Building the Kantorovich potential of four atoms on 10 sites of a triangular lattice

A finite lattice model has four atoms, at most one per site. Along two unit vectors at 60°, the sites are A (3,0), B (2,1), C (3,1), D (1,2), E (2,2), F (3,2), G (0,3), H (1,3), J (2,3), K (3,3):

     A
    B C
   D E F
  G H J K

The soft-core pair energy 100/(1 + r⁶/8) is rounded to w = 89, 23, 11, 2, 1 at squared distances r² = 1, 3, 4, 7, 9. The mean occupations are ρ = A 0.2, B 0.6, C 0.4, D 0.4, E 0.8, F 0.4, G 0.2, H 0.4, J 0.4, K 0.2. A plan is a mixture of configurations (lists of occupied sites) with these means, and V is the least mean repulsion of any plan. No quantum state with these occupations has less.

The pair energies are
   B  C  D  E  F  G  H  J  K
A 89 89 11 23 11  1  2  2  1
B    89 89 89 23 11 23 11  2
C       23 89 89  2 11 23 11
D          89 11 89 89 23  2
E             89 23 89 89 23
F                 2 23 89 89
G                   89 11  1
H                      89 11
J                         89

Given any potential u on the sites, call a configuration's repulsion minus its sum of u its net energy. If c is the lowest of the 210 net energies, averaging gives V ≥ c + Σ u_i ρ_i. Start from the Hartree potential Σ_{j≠i} w_ij ρ_j, rounded: u = A 118, B 186, C 203, D 203, E 245, F 190, G 103, H 190, J 188, K 101. The lowest is ADFH, with c = 147 − 118 − 203 − 190 − 190 = −554, so V ≥ −554 + 761.6 = 207.6.

If every lowest configuration has at most k atoms in a set S, but ρ(S) > k, raising u on S by δ gains δ(ρ(S) − k), until a fuller configuration ties. Each step scans many sets for an S with a large gain. It lists the configurations that are lowest, then one that ties with them soonest and its present net energy.
1. S = BE has ρ = 1.4 but gets none from ADFH. BCGJ has 1 there, at 147 − 186 − 203 − 103 − 188 = −533, so δ = 21. Now u = (118, 207, 203, 203, 266, 190, 103, 190, 188, 101), c = −554, V ≥ 237.
2. S = BE has ρ = 1.4 but gets at most 1 from ADFH, BCGJ, BCHK. BEGJ has 2 there, at 234 − 207 − 266 − 103 − 188 = −530, so δ = 24. Now u = (118, 231, 203, 203, 290, 190, 103, 190, 188, 101), c = −578, V ≥ 246.6.
3. S = CDEFHJ has ρ = 2.8 but gets 2 from BCGJ, BCHK, BEGJ. ADEF has 3 there, at 234 − 118 − 203 − 290 − 190 = −567, so δ = 11. Now u = (118, 231, 214, 214, 301, 201, 103, 201, 199, 101), c = −600, V ≥ 255.4.
4. S = CE has ρ = 1.2 but gets 1 from ADEF, BCDJ, BCGJ, BCHK, BEGJ. CDEK has 2 there, at 237 − 214 − 214 − 301 − 101 = −593, so δ = 7. Now u = (118, 231, 221, 214, 308, 201, 103, 201, 199, 101), c = −607, V ≥ 256.8.
5. S = EH has ρ = 1.2 but gets at most 1 from ADEF, BCDJ, BCGJ, BCHK, BEGJ, CDEK. BEFH has 2 there, at 336 − 231 − 308 − 201 − 201 = −605, so δ = 2. Now u = (118, 231, 221, 214, 310, 201, 103, 203, 199, 101), c = −609, V ≥ 257.2.
6. S = CFJ has ρ = 1.2 but gets 1 from ADEF, BCHK, BEFH, BEGJ, CDEK. BCHJ has 2 there, at 246 − 231 − 221 − 203 − 199 = −608, so δ = 1. Now u = (118, 231, 222, 214, 310, 202, 103, 203, 200, 101), c = −610, V ≥ 257.4.

The lowest configurations can now be mixed into ρ, and such a plan attains the bound:
probability | configuration | repulsion | sum of u
0.2 | ADEF | 11 + 23 + 11 + 89 + 11 + 89 = 234 | 844
0.2 | BCHJ | 89 + 23 + 11 + 11 + 23 + 89 = 246 | 856
0.2 | BEFH | 89 + 23 + 23 + 89 + 89 + 23 = 336 | 946
0.2 | BEGJ | 89 + 11 + 11 + 23 + 89 + 11 = 234 | 844
0.2 | CDEK | 23 + 89 + 11 + 89 + 2 + 23 = 237 | 847
Hence V = 0.2·234 + 0.2·246 + 0.2·336 + 0.2·234 + 0.2·237 = 257.4, which is 123.52 below the mean field, Σ_{i<j} w_ij ρ_i ρ_j = 380.92. Relative to that 123.52, the gap was 40% initially, 17% after step 1, 1.6% after step 3 and 0.16% after step 5.

Other starting points would have given:
trial potential | u, rounded | lowest | V ≥ | gap
zero | 0, 0, 0, 0, 0, 0, 0, 0, 0, 0 | AEGK | 72 | 150%
the Fermi–Amaldi potential, 3/4 of Σ_{j≠i} w_ij ρ_j | 89, 139, 153, 153, 184, 143, 77, 143, 141, 76 | ADFH | 191.2 | 54%
the potential of ρ less the one unit of charge nearest the site (its own first) | 47, 150, 150, 150, 227, 137, 31, 137, 134, 30 | CDFH | 248.4 | 7.3%